The mixture A₄B₂ in a one-dimensional trap, with contact forces

Four bosons A of mass 1 and two bosons B of mass 6 move in ℝ, each with p²/2m + ½mx² (ħ = ω = 1). A pair at distance r has V = 0.25δ(r) for AA, V = −δ(r) for AB and V = −0.25δ(r) for BB. E is the ground-state energy.

Bounds, including those on the pairs' levels, are rounded outwards (lower ones down, upper ones up). The gap and percentages come from the printed numbers.

The total mass is 4 + 12 = 16. Post's identity makes H − 1/2 a sum of pair terms ½wp² + ½kr² + V, with k = mm′/16 and w = (m + m′)²/(16mm′). For gδ(r) the lowest level is η√(wk), where 2Γ(¾ − η/2)/Γ(¼ − η/2) = −γ and γ = g/(w³k)^¼.
pair | number | k | w | √(wk) | γ | η | level ≥
AA | 6 | 1/16 | 1/4 | 0.1250 | 1.414 | 0.9874 | 0.1234
AB | 8 | 3/8 | 49/96 | 0.4375 | −2.11616 | −2.1869 | −0.9568
BB | 1 | 9/4 | 1/4 | 0.7500 | −0.57735 | 0.0897 | 0.0672
So E ≥ 0.5 + 6 × 0.1234 − 8 × 0.9568 + 0.0672 = −6.3468.

The internal kinetic energy of A₄ and B₂ can be reshared, since any normalized mix of pᵢ − P/N, pⱼ − P′/N′ and two species' relative momentum is conjugate to r, with P and P′ their total momenta. A share s from N bosons of total mass M gives like pairs w = 4s/M, and n unlike pairs √w = Σ√(s(N − 1)²/Mn) + √((M + M′)²/16MM′n). A gives 0.035 (was 1/4) to AA and 0.965 (was 3/4) to AB; B gives 0.644 (was 1/4) to AB and 0.356 (was 3/4) to BB (30 ms to optimize).
pair | w, rounded down | √(wk) | γ | η | level ≥
AA | 0.035 × 1 ≥ 0.035000 | 0.04677 | 6.179 | 1.3311 | 0.0622
AB | [√(0.965 × 9/32) + √(0.644 × 1/96) + √(1/24)]² ≥ 0.65124 | 0.49418 | −1.762732 | −1.48217 | −0.7325
BB | 0.356 × 1/3 ≥ 0.11866 | 0.5167 | −1.0096 | −0.3538 | −0.1829
Now E ≥ 0.5 + 6 × 0.0622 − 8 × 0.7325 − 0.1829 = −5.1697.

From above take exp(−½Σar²), with a = 0.037 for AA, 1.4 for AB and 4.6 for BB. A pair has ⟨r²⟩ = (1/2)R and ⟨δ⟩ = 1/√(πR), where R is its resistance in a network of conductances a. Modes within A have stiffness 4 × 0.037 + 2 × 1.4 = 2.948 and within B have stiffness 4 × 1.4 + 2 × 4.6 = 14.8. Energies are rounded up.
pair | R | (1/4)a(1/m + 1/m′) | (1/4)kR | ⟨V⟩ | all such pairs
AA | 2/2.948 ≈ 0.67843 | 0.0185 | 0.0107 | 0.1713 | 1.2030
AB | (3/4)/2.948 + (1/2)/14.8 + 1/11.20 ≈ 0.3775 | 0.4084 | 0.0354 | −0.9182 | −3.7952
BB | 2/14.8 ≈ 0.13514 | 0.3834 | 0.0761 | −0.3836 | 0.0759
With the centre of mass, E ≤ −2.0163.

So −5.1697 ≤ E ≤ −2.0163. The gap 3.1534 is 36% of the trial state's Σ|⟨V⟩| = 8.76, and resharing closed 27% of Post's. Gaussians of the unrounded widths overshoot the reshared levels by totals of 0.7962 for AA, 2.2481 for AB and 0.0949 for BB, leaving 0.0142 for the trial state's extra kinetic energy and rounding. Attraction wins, as E is below the free 3. Without the trap this state has internal energy −2.939 or less, so some of the atoms bind by themselves.

Changing only AB gives:
V for AB | A's share to AB | Post | reshared | upper
δ(r) | 0.79 | 5.154 | 5.161 | 6.676
−0.5δ(r) | 0.9 | −0.135 | 0.008 | 1.063
−2δ(r) | 0.995 | −29.991 | −23.230 | −12.557